Two electrons in a harmonic trap with a barrier, in one dimension

Two electrons (ħ = m = 1) move in the continuum on the whole line, in the potential v(x) = 0.25x² + 5 exp(−x²/0.25). They have the softened Coulomb repulsion w(r) = 1/√(r² + 0.0625). E is the lowest singlet, and E′ the lowest triplet.

Bounds, including those on orbital energies and Onsager's cost, are rounded outwards (lower ones down, upper ones up). Tabulated gaps come from the printed numbers.

Cutting the line at ±6 with Neumann conditions can only lower E, and v ≥ 9.000 outside. With one or two electrons out there, their repulsion dropped and the rest bounded as below, the energy is at least 1.191 + 9.000 = 10.191 or 2 × 9.000 = 18.000. So a lower bound for |x| < 6 holds on the whole line, up to 10.191.

Inside the cuts, orbitals 1 to 4 have energies of at least 1.191, 1.255, 2.568, 2.720. Dropping w gives E ≥ 2 × 1.191 = 2.382.

Onsager: w is positive definite, so the two electrons with countercharges 0.5 and 0.5 at −1.5 and 1.5 have energy ≥ 0, self-terms included. In place of their repulsion, v gains 0.5w(|x + 1.5|) + 0.5w(|x − 1.5|), at a cost of ½(2 + 0.5² + 0.5²)w(0) + 0.25w(3) ≤ 5.084. The new levels inside the cuts give E ≥ 2 × 2.427 − 5.084 = −0.230, worse than dropping w.

A preliminary trial state gives E ≤ 2.81. Bazley's inequality w ≥ P[P(w + c)⁻¹P]⁻¹P − c holds for any projection P and shift c > 0. If P keeps the orbital products with energy under the cutoff 2.81 + c, all others stay at or above 2.81, and a finite matrix gives the bound. For the orbitals (1,1) alone, ⟨w⟩ ≈ 1.151 would become 1/0.34742 − 2 ≈ 0.878 at c = 2. The cutoff 4.81 keeps seven singlets and gives 2.801. The best trial state's main configurations in the first eight orbitals have these uncertified weights.
orbitals | energy | in that matrix's lowest state | in the best trial state
(1,1) | 2 × 1.191 = 2.382 | 0.5430 | 0.5411
(2,2) | 2 × 1.255 = 2.510 | 0.4511 | 0.4525
(1,3) | 1.191 + 2.568 = 3.759 | 0.0052 | 0.0053
(2,4) | 1.255 + 2.720 = 3.975 | 0.0007 | 0.0007
all others | – | under 0.0005 | 0.0004

Rayleigh–Ritz with walls at ±6 gives upper bounds, and gaps are relative to w's effect, 0.420.
c | cutoff | Neumann states | lower | upper | gap | time
2 | 4.81 | 7 | 2.8019 | 2.8036 | 0.40% | 40 ms
5 | 7.81 | 26 | 2.802296 | 2.802397 | 0.024% | 50 ms
10 | 12.81 | 77 | 2.802323 | 2.802346 | 0.0055% | 60 ms
30 | 32.81 | 320 | 2.8023299 | 2.8023333 | 0.00081% | 0.19 s
At the fixed cutoff 12.81, c = 0.5 gives 2.8022448, c = 5 gives 2.8023098, c = 10 gives 2.8023237 and c = 11 gives only the omitted states' 12.81 − 11 = 1.81. Altogether 2.8023299 ≤ E ≤ 2.8023333. Even without w, the enclosures of the orbital energies would leave a gap of 1.3×10⁻⁶.

The same method encloses the other state.
state | bound without w (inside the cuts) | main orbitals and weight | lower | upper | minus E
lowest triplet | 2.446 | (1,2), 99% | 2.804159 | 2.804175 | [0.0018257, 0.0018451]

Other repulsions give:
w | E | E′ − E
0.1/√(r² + 0.0625) | [2.46004, 2.46006] | [0.02288, 0.02291]
0.25/√(r² + 0.0625) | [2.52736, 2.52738] | [0.01006, 0.01009]
0.5/√(r² + 0.0625) | [2.62265, 2.62266] | [0.00472, 0.00475]
1.5/√(r² + 0.0625) | [2.97625, 2.97626] | [0.00088, 0.00091]